Bounds on an excitation energy: 6 electrons in 5 orbitals of ethyl formate

Ethyl formate (C₃H₆O₂, SMILES CCOC=O, with its heavy atoms numbered from the left). Bond lengths in Å: C1–C2 1.52; C2–H10 1.09. We keep 6 electrons in 5 localized RHF/6-31G orbitals, and freeze the other 34. Filled in the mean field: 1 = sp(O3), 2 = σ(C1–C2), 3 = σ(C2–H10). Empty: 4 = σ*(C1–C2), 5 = σ*(C2–H10).
H = Σ h_pq E_pq + ½ Σ (pq|rs) (E_pq E_rs − δ_qr E_ps), where E_pq = a†_p↑ a_q↑ + a†_p↓ a_q↓. It is defined by these rounded integrals, in millihartree, with h_pq = h_qp and (pq|rs) = (qp|rs) = (rs|pq). Any others are small, and are set to zero.
h11 = −2683, h22 = −2752, h33 = −2711, h44 = −1828, h55 = −1824, h12 = 15, h13 = 47, h14 = −4, h15 = −3, h23 = −141, h24 = 269, h25 = −28, h34 = 39, h35 = −256, h45 = 2
(11|11) = 894, (11|22) = 258, (11|33) = 256, (11|44) = 261, (11|55) = 261, (22|22) = 690, (22|33) = 409, (22|44) = 624, (22|55) = 410, (33|33) = 697, (33|44) = 411, (33|55) = 640, (44|44) = 613, (44|55) = 412, (55|55) = 636
(14|14) = 2, (15|15) = 4, (23|23) = 18, (24|24) = 152, (25|25) = 18, (34|34) = 20, (35|35) = 160, (45|45) = 20
(11|12) = 5, (11|13) = 4, (11|14) = −11, (11|15) = 40, (11|23) = −5, (11|24) = −39, (11|25) = −9, (11|34) = 8, (11|35) = 40, (11|45) = 14, (22|12) = −7, (22|13) = −5, (22|14) = 7, (22|15) = −5, (22|23) = 17, (22|24) = −10, (22|25) = 3, (22|34) = −29, (22|35) = 95, (22|45) = −5, (33|12) = −3, (33|13) = −5, (33|15) = −18, (33|23) = 23, (33|24) = −99, (33|25) = 26, (33|34) = −6, (33|35) = 2, (33|45) = −11, (44|12) = −6, (44|13) = −5, (44|14) = 6, (44|15) = −5, (44|23) = 11, (44|24) = −2, (44|34) = −22, (44|35) = 99, (55|12) = −4, (55|13) = −3, (55|14) = 2, (55|15) = −16, (55|23) = 15, (55|24) = −102, (55|25) = 18, (55|35) = −13, (55|45) = −5
(12|24) = 2, (13|24) = 2, (13|35) = −7, (15|24) = 2, (15|35) = 3, (23|24) = −10, (23|25) = 16, (23|34) = −16, (23|35) = 7, (23|45) = −15, (24|25) = −3, (24|34) = −5, (24|35) = −43, (24|45) = −5, (25|34) = −14, (25|35) = −5, (25|45) = −18, (34|35) = −5, (34|45) = 17, (35|45) = 8

How far is the third singlet level above the first, and what is that state made of? Answer with proved bounds. The answer is for this Hamiltonian, not the real molecule. The exact low levels and their states were computed first, by diagonalization. No proof relies on them, but they were used to pose the problem, and help to choose where to start, which bounds to try or keep and when to stop. A ket such as |22ud0⟩ is the normalized, spin-adapted configuration with those occupations n1, n2, …, where u and d are single electrons that raise and lower the running spin by ½ (Condon–Shortley phases, creators in orbital order). Numbers are shown rounded, so 0.00 need not be exactly zero, and bounds are rounded outwards. Any number whose inputs aren't all shown comes from unrounded values, and a list of the lowest or largest may stop within a tie.

Setting up
E₁ ≤ E₂ ≤ … are the levels of H on the 50 singlet configurations of 6 electrons.
Measure energies from ⟨22200|H|22200⟩ = 2h11 + 2h22 + 2h33 + (11|11) + (22|22) + (33|33) + 4(11|22) + 4(11|33) + 4(22|33) − 2(23|23) = −2·2683 − 2·2752 − 2·2711 + 894 + 690 + 697 + 4·258 + 4·256 + 4·409 − 2·18 = −10355. The mean field of |22200⟩, F_pq = h_pq + Σ_r n_r [(pq|rr) − ½(pr|rq)], has F11 = −761, F22 = −746, F33 = −702, F44 = 590, F55 = 616, F13 = 36 and F23 = −111, with the rest at most 7 in size.
The lowest diagonal energies:
  |22200⟩ at 0
  ⟨22ud0|H|22ud0⟩ = F44 − F33 − (33|44) + 2(34|34) = 590 + 702 − 411 + 2·20 = 921 (σ(C2–H10) → σ*(C1–C2))
  ⟨2u20d|H|2u20d⟩ = F55 − F22 − (22|55) + 2(25|25) = 616 + 746 − 410 + 2·18 = 988 (σ(C1–C2) → σ*(C2–H10))
  |22u0d⟩ at 998, |2u2d0⟩ at 1016

A lower bound on E₄
Onsager's argument, a short sum of squares and the bootstrap with a penalty were tried first, without success. Bounds on E₄, E₅, E₆ and E₇ were sought with four model spaces from a greedy search, and the one below was picked for a wide gap, favouring fewer states to follow. Another on E₄ reached β = 973 (computed), but the simpler proof is kept. Gershgorin's theorem, with positive weights w, comes from a square (w_g c_f ± w_f c_g)² in the amplitudes of each two coupled configurations. Outside a chosen model space, it puts H above the diagonal matrix G_f = H_ff − R_f/w_f, with R_f = Σ |H_fg| w_g over the others outside. If the model space has m configurations, then by min-max level m + 1 is at least the lowest row G_f.
Take |22200⟩, |2u2d0⟩, |2u20d⟩, |22ud0⟩ and |22u0d⟩ as the model space. To reach a target t, start at w = 1 and keep raising each weight to the first whole number above R_f/(H_ff − t).
Take the target t = 980, the best for the fold below of ten that were tried, each raised by bisection as far as limited weights allow. Three rows fall short, needing 575/114 = 5.0 for |u22d0⟩, 610/144 = 4.2 for |u220d⟩ and 769/623 = 1.2 for |2udud⟩. The weights settle at 6 for |u22d0⟩; 5 for |u220d⟩; 2 for |2udud⟩; 1 elsewhere. For example:
  |u22d0⟩: 1094 − (160 to |u20d2⟩ + 54 to |u2dud⟩ + 394 to 22 others)/6 = 993
  |u220d⟩: 1124 − (152 to |u022d⟩ + 82 to |02202⟩ + 418 to 22 others)/5 = 994
Let i and j run over a model space, and on the span of the other configurations let H be at least a diagonal matrix with entries b_f > e. Completing the square in their amplitudes folds them into the effective Hamiltonian M_ij = H_ij − Σ_f H_if H_fj/(b_f − e) (Löwdin's partitioning). As H − e has no more negative eigenvalues than M − e, and M falls as e rises, level k is at least the lesser of e and M's k-th eigenvalue.
Fold into |22200⟩, |2u2d0⟩, |2u20d⟩, |22ud0⟩ and |22u0d⟩, with b_f = G_f and e = 965. This e is a round value near the best one, which was found numerically. The largest terms:
  |220ud⟩: couplings −7.1, −7, 16, 114, 15; H_ff = 1817, b_f − e = 190
  |22002⟩: couplings 160, 0, −9.9, 11, −21; H_ff = 1729, b_f − e = 176
  |2ud20⟩: couplings 7.1, −18, −17, −112, 5; H_ff = 1770, b_f − e = 180
  |2uudd⟩: couplings 50, −3.7, 15, −15, 2.4; H_ff = 1877, b_f − e = 77
  |2ud02⟩: couplings 7.1, −8, 124, 18, 13; H_ff = 1821, b_f − e = 301
  |20220⟩: couplings 152, 9.9, −7.1, 14, 0; H_ff = 1783, b_f − e = 291
Then:
  M11 = 0 − 160²/176 − 152²/291 − 50²/77 − … = −273
  M22 = 1016 − 160²/1357 − 72²/1442 − 18²/180 − … = 988
  M33 = 988 − 124²/301 − 111²/405 − 34²/251 − … = 892
  M44 = 921 − 112²/180 − 114²/190 − 31²/28 − … = 732
  M34 = −13 − 17·112/180 − 16·114/190 − 124·18/301 + … = −38
M's lower triangle:
  |22200⟩: −273.4
  |2u2d0⟩: −2, 988.4
  |2u20d⟩: 10, 7, 892
  |22ud0⟩: −9, 81, −38, 732
  |22u0d⟩: 14, −51, 79, 3, 946
Its eigenvalues are −274, 696, 844, 968 and 1051. So E₄ ≥ 965.

Trial states for E₁, E₂ and E₃
The eigenvalues θ₁ ≤ θ₂ ≤ … of H in a trial space of selected configurations (Ritz values) bound the levels from above. Their unit vectors φ_k, with the largest coefficient positive, have residuals r_k = (H − θ_k)φ_k outside that space. Select |22200⟩, |2u2d0⟩, |2u20d⟩, |22ud0⟩ and |22u0d⟩, and follow three states. Their matrix's lower triangle:
  |22200⟩: 0
  |2u2d0⟩: −1.4, 1016
  |2u20d⟩: 2.8, 5, 988
  |22ud0⟩: 1.4, 90, −13, 921
  |22u0d⟩: 0, −71, 86, 7, 998
Then θ = (0.0, 838.9, 924.0) and |r|² = (55500, 22400, 28100). Here φ₁ = 1.00|22200⟩ + …; φ₂ = 0.66|22ud0⟩ − 0.52|2u2d0⟩ − 0.44|22u0d⟩ + 0.33|2u20d⟩ + …; φ₃ = 0.60|2u20d⟩ − 0.57|22ud0⟩ − 0.54|22u0d⟩ + 0.11|2u2d0⟩ + …. Lehmann's bound is Temple's for m states at once. If level m + 1 is at least β > θ_m, then levels 1 to m are at least the eigenvalues, in order, of the matrix L_kl = θ_k δ_kl − r_k·r_l/√((β − θ_k)(β − θ_l)). With β = 965, L11 = 0.0 − 55500/965 = −57.5, L22 = 838.91 − 22350/126 = 662, L33 = 924.04 − 28130/40.96 = 237, L12 = −2040/√(965·126) = −5.9, L13 = 1380/√(965·40.96) = 6.9 and L23 = 2860/√(126·40.96) = 40. Its eigenvalues give E₁ ≥ −58, E₂ ≥ 233 and E₃ ≥ 665. From here, aim for a window of at most 1 on E₃ − E₁.
Large residuals:
  |22020⟩: H_ff = 2290, r₁ = 20, r₂ = −0.66·21 − 0.52·23 − 0.44·24 + 0.0031·20 = −36, r₃ = 1.6
  |220ud⟩: H_ff = 1817, r₁ = −7.3, r₂ = 0.66·114 − 0.44·15 + 0.33·16 + 0.52·7 + … = 77, r₃ = −65
  |22002⟩: H_ff = 1729, r₁ = 1.00·160 + 0.0029·9.9 − 0.0017·11 − 0.00038·21 = 160, r₂ = 14, r₃ = −0.84
  |2ud20⟩: H_ff = 1770, r₁ = 7.3, r₂ = −0.66·112 + 0.52·18 − 0.33·17 − 0.44·5 + … = −72, r₃ = 49
  |2ud02⟩: H_ff = 1821, r₁ = 6.7, r₂ = 51, r₃ = 0.60·124 − 0.57·18 − 0.54·13 − 0.11·8 + … = 57
  |2u0d2⟩: H_ff = 2745, r₁ = 0.20, r₂ = −47, r₃ = 0.54·72 + 0.11·160 + 0.60·5 − 0.57·5 = 57
  |20220⟩: H_ff = 1783, r₁ = 1.00·152 − 0.0017·14 + 0.0029·7.1 + 0.0016·9.9 = 152, r₂ = 2.3, r₃ = −11
  |202ud⟩: H_ff = 1922, r₁ = −3.9, r₂ = −48, r₃ = −0.60·111 + 0.57·16 − 0.54·10 − 0.11·6 + … = −64
  |20u2d⟩: H_ff = 2781, r₁ = −0.08, r₂ = −25, r₃ = −0.54·152 − 0.11·72 + 0.60·5 − 0.57·3 = −89
This step's goal is to bring the window on E₃ below 0.46. Steps of up to six configurations were tried, but the best of each size falls short of that. Add all but |22020⟩, |220ud⟩ and |2ud20⟩, the best six of these for the windows on E₁ and E₃. Then θ = (−27.6, 831.3, 909.7) and |r|² = (6080, 15000, 10300). With β = 965, L11 = −27.58 − 6080/993 = −33.7, L22 = 831.303 − 15000/134 = 719, L33 = 909.74 − 10300/55.3 = 723, L12 = 2270/√(993·134) = 6.2, L13 = 230/√(993·55.3) = 0.98 and L23 = 6470/√(134·55.3) = 75. Its eigenvalues give E₁ ≥ −33.8, E₂ ≥ 645 and E₃ ≥ 796. Choosing by |r₂| gives θ = (−0.3, 817.6, 907.5), |r|² = (55100, 5080, 13100), E₁ ≥ −57.5, E₃ ≥ 789.0. Choosing by |r₃| gives θ = (−0.1, 819.0, 903.7), |r|² = (55600, 6990, 6030), E₁ ≥ −57.8, E₃ ≥ 805.5.
Large residuals:
  |22020⟩: H_ff = 2290, r₁ = 17, r₂ = −35, r₃ = 5.9
  |220ud⟩: H_ff = 1817, r₁ = −9.1, r₂ = 75, r₃ = −63
  |2ud20⟩: H_ff = 1770, r₁ = 19, r₂ = −71, r₃ = 44
  |2udud⟩: H_ff = 1603, r₁ = 54, r₂ = −6.6, r₃ = −49
  |20202⟩: H_ff = 2446, r₁ = 16, r₂ = 40, r₃ = 29
  |u22d0⟩: H_ff = 1094, r₁ = −4.0, r₂ = −19, r₃ = 18
This step's goal is to bring the window on E₃ below 0.46. Steps of up to six configurations were tried, but the best of each size falls short of that, so settle for a smaller one. Add all but |22020⟩ and |u22d0⟩, the best four of these for the windows on E₁ and E₃. Then θ = (−29.66, 817.47, 897.66) and |r|² = (2190, 5130, 2380). With β = 965, L11 = −29.662 − 2188/994.7 = −31.862, L22 = 817.47 − 5130/147.5 = 782.7, L33 = 897.66 − 2384/67.34 = 862.26, L12 = 1060/√(994.7·147.5) = 2.8, L13 = −1060/√(994.7·67.34) = −4.1 and L23 = 1132/√(147.5·67.34) = 11.4. Its eigenvalues give E₁ ≥ −31.90, E₂ ≥ 781.1 and E₃ ≥ 863.8. Choosing by |r₂| gives θ = (−28.07, 815.97, 902.75), |r|² = (5070, 2690, 4700), E₁ ≥ −33.31, E₃ ≥ 831.5.
The largest |r| are 50 on |22020⟩, 35 on |2uudd⟩ and 33 on |2u02d⟩. Totals above each cut:
  above 30: three configurations, gain 0.60, 2.3, 1.4, share 55%, 71%, 62%
  above 20: six configurations, gain 0.85, 4.4, 2.9, share 95%, 93%, 82%
  above 10: nine configurations, gain 0.87, 4.7, 3.8, share 95%, 98%, 97%
  above 3: 14 configurations, gain 0.91, 4.7, 3.8, share 99.8%, 99.2%, 99%
Here the gains are second-order estimates, and the shares are parts of |r|², for each state in turn. This step's goal is to bring the window on E₃ below 0.46. Of the cuts on |r| that were tried (30, 20, 10, 5 and 3), take the highest that meets the goal. Add all above 3, and then any whose new residuals are above it, which takes the trial space from 15 to 36 configurations. Then θ = (−30.6010, 812.3801, 893.3512) and |r|² = (6.81, 19.3, 21.4). With β = 965, L11 = −30.601045 − 6.81/995.6 = −30.607885, L22 = 812.3801 − 19.3/153 = 812.254, L33 = 893.3512 − 21.4/71.6 = 893.052, L12 = −0.00268/√(995.6·153) = −0.0000069, L13 = 2.23/√(995.6·71.6) = 0.0084 and L23 = 10.2/√(153·71.6) = 0.097. Its eigenvalues give E₁ ≥ −30.6079, E₂ ≥ 812.253 and E₃ ≥ 893.052.

Result
E₃ lies in [893.052, 893.3512] and E₁ lies in [−30.6079, −30.601]. So the excitation energy, E₃ − E₁, is between 893.052 + 30.601 = 923.653 and 893.3512 + 30.6079 = 923.9591, or in [25.133, 25.143] eV. Diagonalization gives E₃ − E₁ = 923.943 (computed).

The state of E₃
Here φ₁ = 0.99|22200⟩ − 0.09|22002⟩ − 0.08|20220⟩ − 0.03|2udud⟩ + …; φ₂ = 0.71|22ud0⟩ − 0.46|2u2d0⟩ − 0.36|22u0d⟩ + 0.34|2u20d⟩ + …; φ₃ = 0.63|2u20d⟩ − 0.54|22u0d⟩ − 0.50|22ud0⟩ + 0.10|2udud⟩ + …. As E₂ ≤ 812.3801 and E₄ ≥ 965, every other level is at least 71.6 from θ₃. The part of φ₃ on those levels is then at most |r| over that distance, so φ₃ is within arcsin(4.63/71.6) = 0.065 radians of the true state. Angles obey the triangle inequality, so in the true state these configurations have the weights:
  |2u20d⟩: cos²(arccos 0.630 ± 0.065), in [0.33, 0.47]
  |22u0d⟩: cos²(arccos 0.542 ± 0.065), in [0.23, 0.36]
  |22ud0⟩: cos²(arccos 0.503 ± 0.065), in [0.19, 0.32]

A second case: 7 electrons in a doublet, with the same Hamiltonian

How far is the third doublet level above the first, and what is that state made of? Answer with proved bounds. Again the exact levels and states were used to pose the problem, and help to choose where to start, which bounds to try or keep and when to stop.

Setting up
E₁ ≤ E₂ ≤ … are the levels of H on the 40 doublet configurations of 7 electrons.
Measure energies from ⟨222u0|H|222u0⟩ = −9765. The mean field of |222u0⟩ has F11 = −501, F22 = −198, F33 = −301, F44 = 896.5, F55 = 1018, F13 = 31, F23 = −97.5, F34 = −10 and F35 = 90.5, with the rest at most 7 in size.
The lowest diagonal energies:
  |222u0⟩ at 0
  ⟨2220u|H|2220u⟩ = F55 − F44 + ½(44|44) − (44|55) + ½(45|45) = 1018 − 896.5 + ½·613 − 412 + ½·20 = 26 (σ*(C1–C2) → σ*(C2–H10))
  ⟨2u2ud|H|2u2ud⟩ = F55 − F22 − (22|55) − ½(24|24) + 1.5(25|25) + (45|45) = 1018 + 198 − 410 − ½·152 + 1.5·18 + 20 = 777 (σ(C1–C2) → σ*(C2–H10))
  |22udu⟩ at 789

A lower bound on E₄
Bounds on E₄, E₅, E₆ and E₇ were sought with six model spaces from a greedy search, and the one below was picked for a wide gap, favouring fewer states to follow. Another on E₄ reached β = 732 (computed), but the simpler proof is kept.
Take |222u0⟩, |2220u⟩, |22udu⟩, |2u2ud⟩, |2u220⟩ and |22u02⟩ as the model space.
Take the target t = 0.5 H_ff + 360, the best for the fold below of ten that were tried, each raised by bisection as far as limited weights allow. 10 rows fall short, the worst needing 284/104.5 = 2.7 for |22uud⟩, 308/161.5 = 1.9 for |2u2du⟩ and 372/191.5 = 1.9 for |22u20⟩. The weights settle at 23 for |22uud⟩; 21 for |22u20⟩; 17 for |2u2du⟩; 12 for |2ud2u⟩; 11 for |2202u⟩; 10 for |2u202⟩ and |u2220⟩; 2 to 9 for 23 more; 1 elsewhere. For example:
  |22uud⟩: 929 − (82·9 to |220u2⟩ + 15·21 to |22u20⟩ + 1350 to 18 others)/23 = 825
  |22u20⟩: 1103 − (179·11 to |2202u⟩ + 20.5·17 to |2u2du⟩ + 1591 to 14 others)/21 = 917
Fold into |222u0⟩, |2220u⟩, |22udu⟩, |2u2ud⟩, |2u220⟩ and |22u02⟩, with b_f = 0.5 H_ff + 360 and e = 720. This e is a round value near the best one, which was found numerically. The largest terms:
  |22u20⟩: couplings 21, −17, −16, 1.2, 84, 20; H_ff = 1103, b_f − e = 191.5
  |22uud⟩: couplings −121, −9.8, 121, 77.5, −34, 15; H_ff = 929, b_f − e = 104.5
  |220u2⟩: couplings 160, 5, −71, 8.6, 0, −1; H_ff = 1731, b_f − e = 505.5
  |2u2du⟩: couplings −8.5, −133, 72.5, −1.7, −9.9, 50; H_ff = 1043, b_f − e = 161.5
  |2uu2d⟩: couplings 36, 0, −16, 14, 125, −6.1; H_ff = 1781, b_f − e = 530.5
  |2uud2⟩: couplings 0, −36, −5.2, 22, −9.8, 127; H_ff = 1812, b_f − e = 546
  |2022u⟩: couplings 3, 152, 14, −22, 4, 0; H_ff = 1811, b_f − e = 545.5
Then:
  M11 = 0 − 121²/104.5 − 160²/505.5 − 40²/459.5 − … = −202
  M22 = 26 − 133²/161.5 − 152²/545.5 − 40²/478 − … = −137
  M33 = 789 − 121²/104.5 − 72.5²/161.5 − 71²/505.5 − … = 598
  M44 = 777 − 77.5²/104.5 − 36²/478 − 27²/717 − … = 712
  M13 = −46 + 121·121/104.5 + 160·71/505.5 + 8.5·72.5/161.5 + … = 122
M's lower triangle:
  |222u0⟩: −202
  |2220u⟩: −10, −137
  |22udu⟩: 122, 63, 598
  |2u2ud⟩: 84, 33, −92, 712
  |2u220⟩: −61, 2, 12, 30.6, 739
  |22u02⟩: 4, 78, −41, 8, −6, 756
Its lowest eigenvalues are −241, −144, 577, 721 and 761. So E₄ ≥ 720.

Trial states for E₁, E₂ and E₃
Select |222u0⟩, |2220u⟩, |22udu⟩, |2u2ud⟩, |2u220⟩ and |22u02⟩, and follow three states. Their matrix's lower triangle:
  |222u0⟩: 0
  |2220u⟩: 6, 26
  |22udu⟩: −45.96, −4.2, 789
  |2u2ud⟩: −2.4, 22, −4.33, 777
  |2u220⟩: 3, 5, −41.01, 9.8, 853
  |22u02⟩: −8, 13, −1.4, 18.4, 0, 860
Then θ = (−3.96, 26.33, 770.71) and |r|² = (40900, 46300, 22200). Here φ₁ = 0.98|222u0⟩ − 0.20|2220u⟩ + 0.06|22udu⟩ + 0.01|22u02⟩ + …; φ₂ = 0.98|2220u⟩ + 0.20|222u0⟩ − 0.03|2u2ud⟩ + 0.02|22udu⟩ + …; φ₃ = 0.80|22udu⟩ + 0.45|2u220⟩ − 0.38|2u2ud⟩ + 0.09|22u02⟩ + …. With β = 720, which isn't above θ₃, there's no bound yet.
Large residuals:
  |22uud⟩: H_ff = 929, r₁ = −0.978·121 + 0.056·121 + 0.20·9.8 + 0.0087·77.5 + … = −109, r₂ = −34, r₃ = 59
  |220u2⟩: H_ff = 1731, r₁ = 0.978·160 − 0.056·71 − 0.20·5 + 0.0087·8.6 + … = 152, r₂ = 35, r₃ = −68
  |2u2du⟩: H_ff = 1043, r₁ = 23, r₂ = −0.979·133 − 0.20·8.5 + 0.017·72.5 − 0.013·50 + … = −131, r₃ = 61
  |2uu2d⟩: H_ff = 1781, r₁ = 34, r₂ = 5.8, r₃ = 0.45·125 − 0.80·16 − 0.38·14 − 0.046·36 + … = 36
  |2ud2u⟩: H_ff = 1639, r₁ = −0.978·40 − 0.20·7.1 − 0.056·19 − 0.0087·6.9 + … = −42, r₂ = −0.92, r₃ = −33
  |2u022⟩: H_ff = 2584, r₁ = −0.43, r₂ = −1.3, r₃ = 0.45·160 − 0.80·11 − 0.38·6.1 + 0.089·5 = 61
  |2022u⟩: H_ff = 1811, r₁ = −27, r₂ = 0.979·152 + 0.028·22 + 0.20·3 + 0.017·14 + … = 150, r₃ = 20
  |202u2⟩: H_ff = 2154, r₁ = 18, r₂ = 7.2, r₃ = 0.38·27 + 0.80·11 + 0.45·18 + 0.089·10 + … = 27
Add all but |2uu2d⟩ and |202u2⟩, the best six of these for the windows on E₁, E₂ and E₃. Then θ = (−30.4, −2.3, 685.8) and |r|² = (2940, 4140, 2540). With β = 720, L11 = −30.39 − 2940/750 = −34.3, L22 = −2.32 − 4140/722 = −8.05, L33 = 685.82 − 2540/34.2 = 611.6, L12 = 1600/√(750·722) = 2.2, L13 = 629/√(750·34.2) = 3.9 and L23 = 434/√(722·34.2) = 2.8. Its eigenvalues give E₁ ≥ −34.6, E₂ ≥ −7.9 and E₃ ≥ 611. Choosing by |r₃| gives θ = (−30.7, 7.9, 686.3), |r|² = (2210, 23000, 3040), E₁ ≥ −35.9, E₂ ≥ −22.9, E₃ ≥ 596.6. From here, aim for a window of at most 2 on E₃ − E₁.
Large residuals:
  |2202u⟩: H_ff = 2000, r₁ = 0.99, r₂ = 23, r₃ = −32
  |2uu2d⟩: H_ff = 1781, r₁ = 28, r₂ = 3.5, r₃ = −1.3
  |2udu2⟩: H_ff = 1676, r₁ = 21, r₂ = −37, r₃ = −18
  |202u2⟩: H_ff = 2154, r₁ = 19, r₂ = 5.5, r₃ = −8.1
  |20u22⟩: H_ff = 2645, r₁ = 0.23, r₂ = 2.9, r₃ = −9.6
  |u22ud⟩: H_ff = 1283, r₁ = 6.6, r₂ = 0.36, r₃ = 15
  |u22du⟩: H_ff = 1263, r₁ = 4.9, r₂ = −0.01, r₃ = −21
  |u2ud2⟩: H_ff = 2114, r₁ = −0.31, r₂ = −0.19, r₃ = 11
This step's goal is to bring the window on E₃ below 0.92. Steps of up to six configurations were tried, but the best of each size falls short of that, so settle for a smaller one. Add all but |2uu2d⟩, |202u2⟩ and |20u22⟩, the best five of these for the windows on E₁ and E₃. Then θ = (−30.71, −3.41, 683.48) and |r|² = (2510, 2150, 400). With β = 720, L11 = −30.709 − 2513/751 = −34.06, L22 = −3.41 − 2154/723 = −6.39, L33 = 683.48 − 400/36.5 = 672.5, L12 = 915/√(751·723) = 1.2, L13 = 156/√(751·36.5) = 0.94 and L23 = 412/√(723·36.5) = 2.5. Its eigenvalues give E₁ ≥ −34.12, E₂ ≥ −6.35 and E₃ ≥ 672.5.
The largest |r| are 33 on |2uud2⟩, 28 on |2uu2d⟩ and 26 on |22u20⟩. Totals above each cut:
  above 30: one configuration, gain 0.011, 0.59, 0.076, share 0.8%, 50%, 21%
  above 20: five configurations, gain 1.6, 1.2, 0.22, share 96%, 84%, 55%
  above 5: 10 configurations, gain 1.7, 1.4, 0.29, share 99%, 99.6%, 90%
  above 3: 13 configurations, gain 1.7, 1.4, 0.31, share 99.4%, 99.6%, 96%
This step's goal is to bring the window on E₃ below 0.92. Of the cuts on |r| that were tried (30, 20, 10, 5 and 3), take the highest that meets the goal. Add all above 3, and then any whose new residuals are above it, which takes the trial space from 17 to 31 configurations. Then θ = (−32.5405, −4.8501, 683.1702) and |r|² = (10.7, 7.43, 16.1). With β = 720, L11 = −32.54049 − 10.74/752.5 = −32.55476, L22 = −4.85007 − 7.43/725 = −4.8603, L33 = 683.1702 − 16.1/36.8 = 682.73, L12 = −2.80/√(752.5·725) = −0.0038, L13 = 1.37/√(752.5·36.8) = 0.0082 and L23 = −3.76/√(725·36.8) = −0.023. Its eigenvalues give E₁ ≥ −32.5548, E₂ ≥ −4.8604 and E₃ ≥ 682.73.

Result
E₃ lies in [682.73, 683.1702] and E₁ lies in [−32.5548, −32.5404]. So the excitation energy, E₃ − E₁, is between 682.73 + 32.5404 = 715.2704 and 683.1702 + 32.5548 = 715.725, or in [19.463, 19.476] eV. Diagonalization gives E₃ − E₁ = 715.71 (computed).

The state of E₃
Here φ₁ = 0.97|222u0⟩ − 0.17|2220u⟩ + 0.11|22uud⟩ − 0.08|220u2⟩ + …; φ₂ = 0.97|2220u⟩ + 0.17|222u0⟩ + 0.12|2u2du⟩ − 0.07|2022u⟩ + …; φ₃ = 0.75|22udu⟩ − 0.48|22uud⟩ + 0.42|2u2ud⟩ − 0.15|2u2du⟩ + …. As E₂ ≤ −4.85 and E₄ ≥ 720, every other level is at least 36.8 from θ₃. The part of φ₃ on those levels is then at most |r| over that distance, so φ₃ is within arcsin(4.01/36.8) = 0.11 radians of the true state. Angles obey the triangle inequality, so in the true state these configurations have the weights:
  |22udu⟩: cos²(arccos 0.747 ± 0.11), in [0.44, 0.67]
  |22uud⟩: cos²(arccos 0.482 ± 0.11), in [0.14, 0.34]
  |2u2ud⟩: cos²(arccos 0.416 ± 0.11), in [0.09, 0.27]